Sum-rule bounds on the π polarizability of 1,4-azaborine

1,4-Azaborine, C₄H₆BN, is the planar ring NH–CH–CH–BH–CH–CH, numbered 1 to 6 in that order. The ring atoms lie on a circle in the yz plane, with z pointing from its centre to N1 and numbers increasing from +z towards +y, and outside bonds are radial. Its bonds, and their symmetric copies, are N1–C2 = 1.36, C2–C3 = 1.37, C3–B4 = 1.53, N–H = 1.01, C–H = 1.09 and B–H = 1.19 Å. Ĥ is the Coulomb Hamiltonian of 6 π electrons (36 more are frozen) in 6 orbitals: π₁² π₂² π₃² of Hartree–Fock (RHF) in cc-pVDZ, and the 3 virtual π combinations closest to the STO-3G space. Its rounded integrals define a finite-basis problem, not the continuum one. Energies are in Eh, with totals counted from E(RHF) = −234.116 Eh. The Fock levels are π₁ −0.572 (58% on N1), π₂ −0.350 (28% each on C2 and C6), π₃ −0.321 (27% each on C3 and C5), π₄ 0.222 (44% on B4), π₅ 0.265 (28% each on C3 and C5) and π₆ 0.465 (37% on B4). Percentages are uncertified weights of orbitals on atoms and, below, of vectors in excitations i → a of the RHF determinant (only the largest are listed).

ψ is the lowest of 95 ¹A₁ states (in C₂v). An excited state n, at ω above it, has strength s = |⟨n|Z|ψ⟩|², where Z sums the electrons' coordinates. Bound α_zz = 2Σs/ω, and likewise α_yy, in atomic units, from the sums m_k = Σsωᵏ, which are expectation values in ψ, and a sharp floor under ω. Bounds are rounded outwards. Widths are taken from the printed bounds; other table entries, intermediate steps and diagnostics use unrounded values.

Z takes ψ into 94 excited ¹A₁ states, as 55% π₃ → π₄ and 35% π₂ → π₅. The lowest (73% π₃ → π₄) has ω ≥ Δ = 0.289. Both ψ and Δ come from an untimed diagonalization, and are then verified. The sums are m₀ = 5.24976, m₁ = 2.08600, m₂ = 0.885142 and m₃ = 0.406080. Putting every ω at Δ gives Unsöld's α_zz ≤ 2m₀/Δ = 10.500/0.289 ≈ 36.4. The mean is a₁ = m₁/m₀ = 0.39735, so by convexity α_zz ≥ 10.500/0.39735 ≈ 26.4. With the variance b₁² = m₂/m₀ − a₁² ≈ 0.01072, the worst case is a 2×2 matrix with elements a₁, b₁ and a* that has one level at Δ. That needs a* = 0.289 + 0.01072/(0.39735 − 0.289) ≈ 0.3879, so α_zz ≤ 10.500/(0.39735 − 0.01072/0.3879) ≈ 29. From m₃ the true element is a₂ ≈ 0.5689, and 10.500/(0.39735 − 0.01072/0.5689) > 27.73 is a lower bound again. In general the sums through m_2k fix k Lanczos steps, and α_zz = 2m₀/(a₁ − b₁²/(a₂ − b₂²/…)). As the derivatives of 1/ω alternate in sign, this is too low when cut off after a_k (Gauss), and too high when closed by the a* that puts a pole at Δ (Radau):
k | a_k | b_k | a* | α_zz ≥ | ≤ | width/middle
1 | 0.3974 | 0.1035 | 0.3879 | 26.4 | 28.4 | 7.3%
2 | 0.5689 | 0.2306 | 0.5829 | 27.73 | 28.01 | 1.0%
3 | 0.9260 | 0.4292 | 0.8258 | 27.894 | 27.953 | 0.21%
4 | 1.037 | 0.4103 | 1.086 | 27.937 | 27.948 | 0.039%
5 | 1.471 | 0.5995 | 1.223 | 27.9445 | 27.9467 | 0.0079%

The 5 steps take 0.5 ms. At k = 2, Gauss puts the rounded strengths 4.299 at 0.349 and 0.950 at 0.618, and Radau 1.895 at 0.289, 3.197 at 0.441 and 0.157 at 0.819. The uncertified spectrum's main lines are 1.55 at 0.289 (73% π₃ → π₄), 2.48 at 0.394 (44% π₂ → π₅) and 0.625 at 0.463 (25% π₃ → π₆). Radau's pole at Δ gives 47% of its bound, and the real level 38% of α_zz. The upper side has 22% of the unrounded slack. The oscillator strengths sum to 2m₁ = 4.17, against 6 active electrons.

Y takes ψ into 80 excited ¹B₂ states, as 43% π₃ → π₅, 40% π₂ → π₄ and 7.2% π₁ → π₅. The lowest (50% π₂ → π₄) has ω ≥ Δ = 0.312. Here m₀ = 3.339, so α_yy ≤ 6.678/0.312 ≈ 21.5, and then:
k | a_k | b_k | a* | α_yy ≥ | ≤ | width/middle
1 | 0.4169 | 0.07676 | 0.3682 | 16.01 | 16.66 | 4.0%
2 | 0.8403 | 0.3325 | 0.5462 | 16.290 | 16.380 | 0.55%
3 | 1.067 | 0.3809 | 0.5908 | 16.329 | 16.344 | 0.092%

By each table's last row, the difference α_zz − α_yy lies in [11.6005, 11.6177], and its sign is settled at k = 1. At a frequency ν < 0.289, 2/ω becomes 1/(ω − ν) + 1/(ω + ν). At k = 5, the ν² coefficient of α_zz lies in [226.89, 227.31], and α_zz(ν) in:
ν | k = 1 | k = 2 | k = 5
0.087 | [27.7, 30.5] | [29.43, 29.91] | [29.7930, 29.7998]
0.17 | [32.3, 39.1] | [35.6, 37.5] | [37.020, 37.086]
0.26 | [46.2, 106.3] | [59.2, 91.5] | [79.5, 85.0]